Two-sided bounds on the π ionization energies of all-trans-decapentaene

All-trans-decapentaene, C₁₀H₁₂, has the SMILES C=C/C=C/C=C/C=C/C=C, whose order numbers its heavy atoms. It is held planar, with these (y, z) in Å and their images under (y, z) → (−y, −z): C1 (−0.24, 5.55), C2 (0.39, 4.35), C3 (−0.29, 3.07), C4 (0.35, 1.88), C5 (−0.32, 0.60), H on C1 (−1.33, 5.62), H on C1 (0.31, 6.48). The other hydrogens lie on the outer bisectors, with C–H = 1.09 Å. Ĥ is the Coulomb Hamiltonian of 8 of its 10 valence π electrons (64 electrons in all are frozen) in 8 orbitals: π₂² π₃² π₄² π₅² of Hartree–Fock (RHF) in 6-31G, and the lowest 4 of the 5 virtual π combinations closest to the STO-3G space. Its rounded integrals define a finite-basis problem, not the continuum one. Energies are in eV, with totals counted from E(RHF) = −385.443 Eh. The Fock levels are π₂ −12.22 (17% each on C3 and C8), π₃ −10.80 (17% each on C2 and C9), π₄ −8.99 (18% each on C1 and C10), π₅ −6.95 (15% each on C3 and C8), π₆ 3.53 (15% each on C3 and C8), π₇ 6.06, π₈ 8.48 (18% each on C2 and C9) and π₉ 10.47 (17% each on C3 and C8). Percentages are uncertified weights of orbitals on atoms and, below, of vectors in excitations i → a of the RHF determinant (only the largest are listed).

ψ is the lowest of 900 ¹Ag states (in C₂h). Bound the vertical ionization energies I₁ ≤ I₂ ≤ …, counted within each symmetry, to ²Au and ²Bg states of C₁₀H₁₂⁺ in the same orbitals, with trial spaces of up to n + 1 holes and n particles (1h, 2h1p, …) and sharp floors under higher levels. Bounds are rounded outwards. Widths are taken from the printed bounds; other table entries, intermediate steps and diagnostics use unrounded values.

As exceptions, the intervals for I + ε and comparisons between bounds come from the printed numbers. In the tables, the Ritz value θ₁ is an upper bound, and so is rounded up.

A converged Temple bound fixes ψ's energy at −2.2497. Counted from there, Ritz values θ_j are upper bounds on I_j. Let W be the Gram matrix of their residuals, with W₁₁ = σ₁². Let β_m be level m + 1, rounded down after an untimed diagonalization and proved by a Cholesky factorization, so that I_(m+1) ≥ β_m. If θ_m < β_m, the eigenvalues of the m×m matrix θ_j δ_jk − W_jk/√((β_m − θ_j)(β_m − θ_k)) are lower bounds on I₁ to I_m (Lehmann; Temple for m = 1).

²Au has 1176 states, beginning with 87% π₅ hole, 70% π₃ hole, 33% π₅² → π₇ and 57% π₄ π₅ → π₆, and β₁ = 10.47, β₂ = 12.98 and β₃ = 14.01. The bare π₅ hole has θ = 6.950 + 2.250, and 21% of its variance is from 2h1p terms; its largest part is 7.1% π₄ π₅ → π₆. At 3h2p, θ₁ = 7.231, θ₂ = 10.727, W₁₁ = 4.301, W₂₂ = 6.203 and |W₁₂| = 0.1935. Temple gives I₁ ≥ 7.231 − 4.301/(10.47 − 7.231) ≈ 5.90. For m = 2 the diagonal is 7.231 − 4.301/5.749 = 6.48 and 10.727 − 6.203/2.253 = 7.97, and the coupling 0.1935/√(5.749×2.253) = 0.0538, so I₁ ≥ 6.48 and I₂ ≥ 7.97.
space | size | ms | θ₁ | σ₁ | I₁ ≥ (m = 1) | I₁ ≥ (m = 2) | I₁ ≥ (m = 3) | I₂ without β₁
1h | 2 | 3 | 9.21 | 6.12 | −20.30 | – | – | ≤ 13.06
2h1p | 34 | 3 | 8.53 | 5.32 | −6.03 | −15.34 | – | [2.18, 11.99]
3h2p | 206 | 5 | 7.24 | 2.07 | 5.90 | 6.48 | −22.63 | [7.97, 10.73]
4h3p | 588 | 24 | 7.16 | 1.45 | 6.51 | 6.79 | 6.84 | [9.78, 10.54]
5h4p | 970 | 94 | 7.103 | 0.312 | 7.073 | 7.086 | 7.088 | [10.420, 10.478]
6h5p | 1142 | 150 | 7.1015 | 0.166 | 7.0933 | 7.0967 | 7.0974 | [10.4646, 10.4743]
At 4h3p, m = 3 is 2.0 times as tight as Temple. At 3h2p, m = 3 is 22 times looser than Temple.

²Bg has 1176 states, beginning with 79% π₄ hole, 62% π₅² → π₆, 70% π₂ hole and 24% π₄² → π₆, and β₁ = 11.33, β₂ = 11.62 and β₃ = 13.85. The bare π₄ hole has θ = 8.993 + 2.250, and 16% of its variance is from 2h1p terms; its largest part is 7.7% π₃ π₄ π₅ → π₆ π₈. At 3h2p, Temple gives I₁ ≥ 9.185 − 2.236²/(11.33 − 9.185) ≈ 6.85.
space | size | ms | θ₁ | σ₁ | I₁ ≥ (m = 1) | I₁ ≥ (m = 2) | I₁ ≥ (m = 3) | I₃ without β₂
1h | 2 | 2 | 11.25 | 5.89 | −389 | – | – | –
2h1p | 34 | 2 | 10.44 | 5.20 | −19.77 | – | −33.31 | [2.55, 13.24]
3h2p | 206 | 4 | 9.19 | 2.24 | 6.85 | – | 1.35 | [8.36, 12.17]
4h3p | 588 | 20 | 9.06 | 1.45 | 8.12 | 1.90 | 8.59 | [10.55, 11.72]
5h4p | 970 | 90 | 9.004 | 0.383 | 8.940 | 8.551 | 8.972 | [11.51, 11.64]
6h5p | 1142 | 150 | 9.0014 | 0.179 | 8.9875 | 8.9889 | 8.9946 | [11.601, 11.628]
At 6h5p, m = 3 is 2.0 times as tight as Temple. At 4h3p, m = 2 is 7.6 times looser than Temple.

The best bounds, including those from β, compare with Koopmans' theorem (ε is the Fock level, as rounded) as follows, for the distinct tabulated levels enclosed to within 2 eV:
state | largest part | I | width/I | Koopmans' −ε | I + ε
1 ²Au | 87% π₅ hole | [7.0974, 7.1015] | 0.058% | 6.95 | [0.1474, 0.1515]
1 ²Bg | 79% π₄ hole | [8.9946, 9.0014] | 0.076% | 8.99 | [0.0046, 0.0114]
2 ²Au | 70% π₃ hole | [10.47, 10.4743] | 0.041% | 10.80 | [−0.3300, −0.3257]
3 ²Bg | 70% π₂ hole | [11.62, 11.628] | 0.069% | 12.22 | [−0.600, −0.592]